Lower bounds from spin-reflection positivity for an octagonal prism in the attractive Hubbard model

The 16 sites have one orbital each, and the 24 bonds are 1–2–…–8, 9–10–…–16, 1–8, 1–9, 2–10, 3–11, 4–12, 5–13, 6–14, 7–15, 8–16 and 9–16. The Hamiltonian is H = −Σ tᵢⱼhᵢⱼ + U Σ nᵢ↑nᵢ↓, where hᵢⱼ = Σσ (c†ᵢσ cⱼσ + h.c.) hops along a bond. The hopping tᵢⱼ is 2 on 1–2, 1–8, 2–3, 3–4, 4–5, 5–6, 6–7, 7–8, 9–10, 9–16, 10–11, 11–12, 12–13, 13–14, 14–15 and 15–16, and 1 on the other bonds, with U = −4.

E(N) is the lowest energy of this finite lattice model with N electrons. We certify E(4) and its even neighbours.

Bounds are rounded outwards (lower ones down, upper ones up), unless marked ≈. Differences and percentages come from the printed numbers.

Every multiplet of 4 electrons has a state with two of each spin. Its amplitudes form a 120×120 matrix W, indexed by the up and down occupations a and b. H acts as L(W) = TW + WT + D∘W, where T is the one-body operator for two spinless fermions, ∘ multiplies entries and D(a, b) = −4a·b. So D is minus a Gram matrix.

Replacing a Hermitian W by |W| can't raise that term and changes no other, so some lowest state has W₀ ⪰ 0 (Lieb). If W ≻ 0 and L(W) ⪰ eW, then E(4) tr(W₀W) = tr(W₀L(W)) ≥ e tr(W₀W). This matrix form of Barta's bound needs only 120×120 factorizations for 14,400 amplitudes. The one-electron levels are ±5, ±3.828 (twice), ±3, ±1.828 (twice) and ±1 (twice). W = 1 has L(W) = 2T − 8, so the lowest two give e ≈ 2×(−8.828) − 8 = −25.656. The best determinant found gives −18.80829 and a converged Lanczos vector −19.69453. Errors below are measured from the latter, as shares of the correlation energy between the two, 0.88624.

The matrix exp(−βT) is a number-projected BCS state, and multiplying its entries by exp(−gD), a Gutzwiller factor, keeps it positive. With tr W² = 1 and δ = 10⁻⁷ added to the diagonal, the largest e and the Rayleigh quotient bracket E(4) (a dash is below −100):

β | g = 0 | g = 0.05 | g = 0.1 | g = 0.2 | g = 0.3
0.3 | [−26.9, −18.2] | [−21.2, −17.7] | [−21.6, −16.9] | [−22.4, −14.9] | [−23.1, −12.9]
0.5 | [–, −19.06] | [−20.28, −19.08] | [−20.63, −18.70] | [−21.4, −17.0] | [−22.2, −14.8]
0.7 | [–, −19.22] | [−27.8, −19.45] | [−20.20, −19.32] | [−20.9, −17.9] | [−21.7, −15.8]
1.5 | [–, −19.11] | [−44, −19.47] | [−27.7, −19.59] | [−22.6, −18.88] | [−21.1, −17.0]
3 | [–, −18.95] | [−55, −19.31] | [−37, −19.48] | [−26.3, −18.96] | [−24.5, −17.2]
10 | [–, −18.90] | [–, −19.26] | [–, −19.43] | [–, −18.96] | [–, −17.3]

The best lower bound here, at β = 0.7 and g = 0.1, errs by 57%, and the best upper bound, at β = 1.5 and g = 0.1, by 12%. The latter state's own lower bound is worse than that of W = 1. Lanczos vectors grown from W = 1 needn't be positive, so δ is tuned for their lower bounds.

steps | least eigenvalue of W | δ | E(4) ≥ | error | E(4) ≤ | error
4 | −0.02 | 0.1 | −21.55 | 209% | −18.429 | 143%
8 | −0.002 | 0.1 | −20.82 | 127% | −19.626 | 7.7%
12 | 3×10⁻⁴ | 0.003 | −19.92 | 25% | −19.6927 | 0.21%
16 | 6×10⁻⁴ | 0.001 | −19.81 | 13% | −19.69448 | 0.0056%

After 50 Lanczos steps, W's eigenvalues begin 0.644, 0.644, 0.223, 0.143 and 0.133. With δ = 10⁻⁷ it proves −19.69455 ≤ E(4) ≤ −19.69453, in 0.04 s. Other sectors go the same way.

N | size of W | free electrons | E(N) ≥ | E(N) ≤ | E(N) − E(N − 2)
2 | 16 | −10.000 | −10.4942 | −10.4941 | –
4 | 120 | −17.656 | −19.6946 | −19.6945 | [−9.2005, −9.2003]
6 | 560 | −25.312 | −28.6507 | −28.6506 | [−8.9562, −8.9560]

So at N = 4 the next pair costs 0.2441 to 0.2445 more than the last, against 0.000 for free electrons.